Sharing the kinetic energy among the terms of the potential −4/r^(3/2) + 0.5r² + r⁶ in two dimensions

In the continuum in two dimensions, H = −∇² + V(r) (ħ = 1, mass ½), with V(r) = −4/r^(3/2) + 0.5r² + r⁶. Bound the lowest level E for |m| = 1, |m| = 2 and |m| = 4 by splitting H into three one-term problems. Errors, in brackets, are relative to the kinetic energy.

Bounds are rounded outwards (lower ones down, upper ones up), and the scaled levels ε are rounded down. Errors come from the printed numbers.

Give each term a share x of T = −∇². The lowest level of a sum is at least the sum of the lowest levels, which by scaling are 256ε/x³ for −4/r^(3/2), √0.5 √x ε for 0.5r² and x^(3/4) ε for r⁶. Each ε is the level for coefficients of unit size. It depends on λ, where the centrifugal term is (λ² − ¼)/r². For r², ε = 2 + 2λ. Validated node counts bound ε from below in the other cases. The best shares make ⟨T⟩ equal in the pieces' own ground states. Next, λ²/r² can have its own shares y, so that a piece's kinetic part is proportional to x(−d²/dr² − 1/(4r²)) + yλ²/r², and its own λ is λ√(y/x). The best y make the pieces agree on ⟨1/r²⟩ too. Moments are uncertified, as is a piece's slack, which is its energy in the true state minus its lowest level. Errors are measured from the middle of the true level's interval.

For |m| = 1, λ = 1, and the true level has −3.984 < E < −3.983, ⟨T⟩ ≈ 16.5 and ⟨1/r²⟩ ≈ 12.0. With ε = −0.0178006, 4 and 6.29849, equal shares give −123.0 + 1.6 + 2.8, or E ≥ −119 (697%), and ⟨T⟩ ≈ 1110, 2.45 and 6.22. Shares 0.98046, 0.00914 and 0.0104 give −4.835 + 0.270 + 0.205, or E ≥ −4.36 (2.3%), with ⟨T⟩ ≈ 14.8, 14.8 and 14.8, and ⟨1/r²⟩ ≈ 11.1, 7.40 and 6.47. With both kinds of share:
term | x | y | own λ | ε | level | ⟨1/r²⟩ | share of slack
−4/r^(3/2) | 0.894 | 0.99002 | 1.0523 | −0.0141396 | −5.066 | 11.6 | 38%
0.5r² | 0.029 | 0.0037 | 0.35719 | 2.71438 | 0.327 | 11.6 | 7%
r⁶ | 0.077 | 0.00628 | 0.28558 | 3.56713 | 0.521 | 11.6 | 55%
This sums to E ≥ −4.22 (1.4%), so y removes 37% of the error. The radial function r exp(−½r/b) has ⟨H⟩ ≈ 0.25/b² − 0.886227/b^(3/2) + 10b² + 60480b⁶. At b = 0.126 that is 15.747 − 19.815 + 0.159 + 0.242, so E ≤ −3.66 (2.0%). The radial function r exp(−½(r/b)^0.88) has ⟨H⟩ ≈ 0.133393/b² − 0.560244/b^(3/2) + 20.7187b² + 692936b⁶. At b = 0.088 that is 17.225 − 21.461 + 0.160 + 0.322, so E ≤ −3.75 (1.4%).

For |m| = 2, λ = 2, and the true level has 6.3772 < E < 6.3773, ⟨T⟩ ≈ 9.81 and ⟨1/r²⟩ ≈ 1.70. With ε = −0.000628446, 6 and 10.8219, equal shares give −4.344 + 2.449 + 4.747, or E ≥ 2.85 (36%), and ⟨T⟩ ≈ 39.1, 3.67 and 10.7. Shares 0.472, 0.0474 and 0.4806 give −1.530 + 0.924 + 6.247, or E ≥ 5.64 (7.5%), with ⟨T⟩ ≈ 9.72, 9.74 and 9.75, and ⟨1/r²⟩ ≈ 2.07, 1.62 and 1.47. With both kinds of share:
term | x | y | own λ | ε | level | ⟨1/r²⟩
−4/r^(3/2) | 0.095 | 0.5807 | 4.9447 | −0.00000477982 | −1.4272 | 1.72
0.5r² | 0.056 | 0.0423 | 1.7382 | 5.47645 | 0.9164 | 1.72
r⁶ | 0.849 | 0.377 | 1.3327 | 7.71873 | 6.8269 | 1.72
This sums to E ≥ 6.316 (0.62%), so y removes 92% of the error. The radial function r² exp(−½(r/b)²) has ⟨H⟩ ≈ 3/b² − 2.26601/b^(3/2) + 1.5b² + 60b⁶. At b = 0.554 that is 9.7747 − 5.4954 + 0.4604 + 1.7346, so E ≤ 6.475 (1.0%).

For |m| = 4, λ = 4, and the true level has 19.3417 < E < 19.3418, ⟨T⟩ ≈ 17.3 and ⟨1/r²⟩ ≈ 0.832. With ε = −0.0000155487, 10 and 21.9019, equal shares give −0.11 + 4.08 + 9.61, or E ≥ 13.5 (34%), and ⟨T⟩ ≈ 0.967, 6.12 and 21.6. Shares 0.162, 0.0414 and 0.7966 give −0.936 + 1.439 + 18.468, or E ≥ 18.97 (2.1%), with ⟨T⟩ ≈ 17.3, 17.4 and 17.4, and ⟨1/r²⟩ ≈ 0.997, 0.869 and 0.813. With both kinds of share:
term | x | y | own λ | ε | level | ⟨1/r²⟩
−4/r^(3/2) | 0.016 | 0.188 | 13.711 | −0.0000000136292 | −0.8518 | 0.828
0.5r² | 0.031 | 0.0451 | 4.8247 | 11.6493 | 1.4503 | 0.832
r⁶ | 0.953 | 0.7669 | 3.5883 | 19.4215 | 18.7328 | 0.833
This sums to E ≥ 19.331 (0.062%), so y removes 97% of the error. The radial function r⁴ exp(−½(r/b)^2.5) has ⟨H⟩ ≈ 8.48388/b² − 1.98747/b^(3/2) + 1.48649b² + 40.139b⁶. At b = 0.699 that is 17.3636 − 3.4008 + 0.7263 + 4.6820, so E ≤ 19.372 (0.17%).